Entropy of ternary arrays with restricted plaquette sums

Each site of the infinite square lattice holds 0, 1 or 2, and every 2×2 block must sum to 1, 5 or 7. All such arrays have weight 1. Bound κ = lim Z^(1/N), where Z sums these weights on a rectangle of N sites with free boundaries. The entropy per site is ln κ.

Bounds are rounded outwards (lower ones down, upper ones up). Gaps and percentages come from the printed numbers.

Let λₙ and μₙ be the growth factors of Z per row on an open strip and on a cylinder, with rows of n sites. Building Z column by column instead uses a matrix S that is symmetric, because the weights are mirror symmetric. Rayleigh's principle for S, with half of a strip as trial vector, gives κ^(n−m) ≥ λₙ/λₘ for odd m < n, and tr Sⁿ gives κⁿ ≤ μₙ for even n (Calkin–Wilf).

Each growth factor is the top eigenvalue of a transfer matrix T. Rows equivalent under spatial symmetry form one class, as do those joined by a slash, which continue alike. Entry (i, j) sums the weights of all rows of class j that can follow one of class i. Rows that are forbidden, or that nothing can follow, are left out.

Strip of 1, on 0, 1, 2: T = [1 1 1; 1 1 1; 1 1 1], so λ₁ = 3.
Strip of 2, on 00, 01, 02/11, 12, 22: T = [0 2 0 0 0; 1 0 0 0 1; 0 0 0 2 0; 0 0 3 0 1; 0 2 0 2 0] has the characteristic factor x⁴ − 12x² + 28, so λ₂ ≈ 2.9713. Closing it changes nothing, so μ₂ = λ₂.
Strip of 3, on 000, 001, 002, 010/101, 011/102, 012, 020/111/202, 021/112, 022, 121/212, 122, 222: T = [0 0 0 2 0 0 0 0 0 0 0 0; 0 1 0 0 0 0 0 0 0 0 0 0; 0 0 0 0 0 1 0 0 0 0 0 0; 1 0 0 0 0 0 0 0 0 0 0 1; 0 0 0 0 0 0 0 0 0 0 1 0; 0 0 1 0 0 0 0 0 1 0 0 1; 0 0 0 0 0 0 0 0 0 2 0 0; 0 0 0 0 0 0 0 2 0 0 1 0; 0 0 0 0 0 1 0 0 0 2 0 0; 0 0 0 0 0 0 3 0 2 0 0 1; 0 0 0 0 2 0 0 2 0 0 1 0; 0 0 0 2 0 2 0 0 0 2 0 0] has the characteristic factor x⁴ − 16x² + 24, so λ₃ ≈ 3.7848.
Cylinder of 4, on 0000, 0001, 0002, 0012, 0101, 0102/0111, 0112, 0121, 0122, 0202/1111, 0212/1112, 0222, 1122, 1212, 1222, 2222: T = [0 0 0 0 2 0 0 0 0 0 0 0 0 0 0 0; 0 1 0 0 0 0 0 0 0 0 0 0 0 0 0 0; 0 0 0 0 0 0 0 1 0 0 0 0 0 0 0 0; 0 0 0 1 0 0 0 0 0 0 0 0 0 0 0 0; 1 0 0 0 0 0 0 0 0 0 0 0 0 0 0 1; 0 0 0 0 0 0 0 0 0 0 0 0 0 0 1 0; 0 0 0 0 0 0 0 0 0 0 0 0 1 0 0 0; 0 0 1 0 0 0 0 0 0 0 0 1 0 0 0 1; 0 0 0 0 0 0 0 0 1 0 0 0 0 0 1 0; 0 0 0 0 0 0 0 0 0 0 0 0 0 2 0 0; 0 0 0 0 0 0 0 0 0 0 2 0 0 0 1 0; 0 0 0 0 0 0 0 1 0 0 0 0 0 2 0 0; 0 0 0 0 0 0 2 0 0 0 0 0 2 0 0 0; 0 0 0 0 0 0 0 0 0 3 0 4 0 0 0 1; 0 0 0 0 0 2 0 0 2 0 2 0 0 0 1 0; 0 0 0 0 2 0 0 4 0 0 0 0 0 2 0 0] has the characteristic factor x⁶ − 26x⁴ + 140x² − 168, so μ₄ ≈ 4.3756.

Each eigenvalue lies between a Rayleigh quotient and the largest ratio (Tv)ᵢ/vᵢ of a positive vector (Collatz–Wielandt), and what follows uses those enclosures unrounded, or the exact values. The table takes the best m, and gives the least gap so far in ln κ over the entropy, Δ ≈ 0.28 per site.
n | m | κ ≥ | κ ≤ | gap/Δ | time
2 | 1 | 0.9904 | 1.7238 | 198% | <0.01 s
3 | 1 | 1.1232 | – | 153% | <0.01 s
4 | 3 | 1.2484 | 1.4464 | 53% | <0.01 s
5 | 3 | 1.2763 | – | 45% | <0.01 s
6 | 5 | 1.2790 | 1.3878 | 29% | <0.01 s
7 | 5 | 1.2976 | – | 24% | <0.01 s
8 | 5 | 1.2941 | 1.3648 | 18% | 0.07 s
9 | 7 | 1.3038 | – | 16% | 0.08 s
10 | 7 | 1.2990 | 1.3524 | 13% | 0.8 s
11 | 9 | 1.3056 | – | 13% | 0.9 s
12 | 7 | 1.3017 | 1.3445 | 10% | 12 s

Parity matters here: μ₃ = 0. The trial vector may also weight the states 0, 1, 2 along each side of the strip: (1, 0, 2) lifts √(λ₃/λ₁) from 1.1232 to 1.2827, and (1, 0, 1) lifts √(λ₅/λ₃) from 1.2763 to 1.3086.

Altogether 1.3086 ≤ κ ≤ 1.3445, so 0.268 ≤ ln κ ≤ 0.297. Averaging each interaction independently, like Pauling, gives κ ≈ 3 × 8/27 = 0.88889, whose logarithm lies 138% of Δ below the lower bound.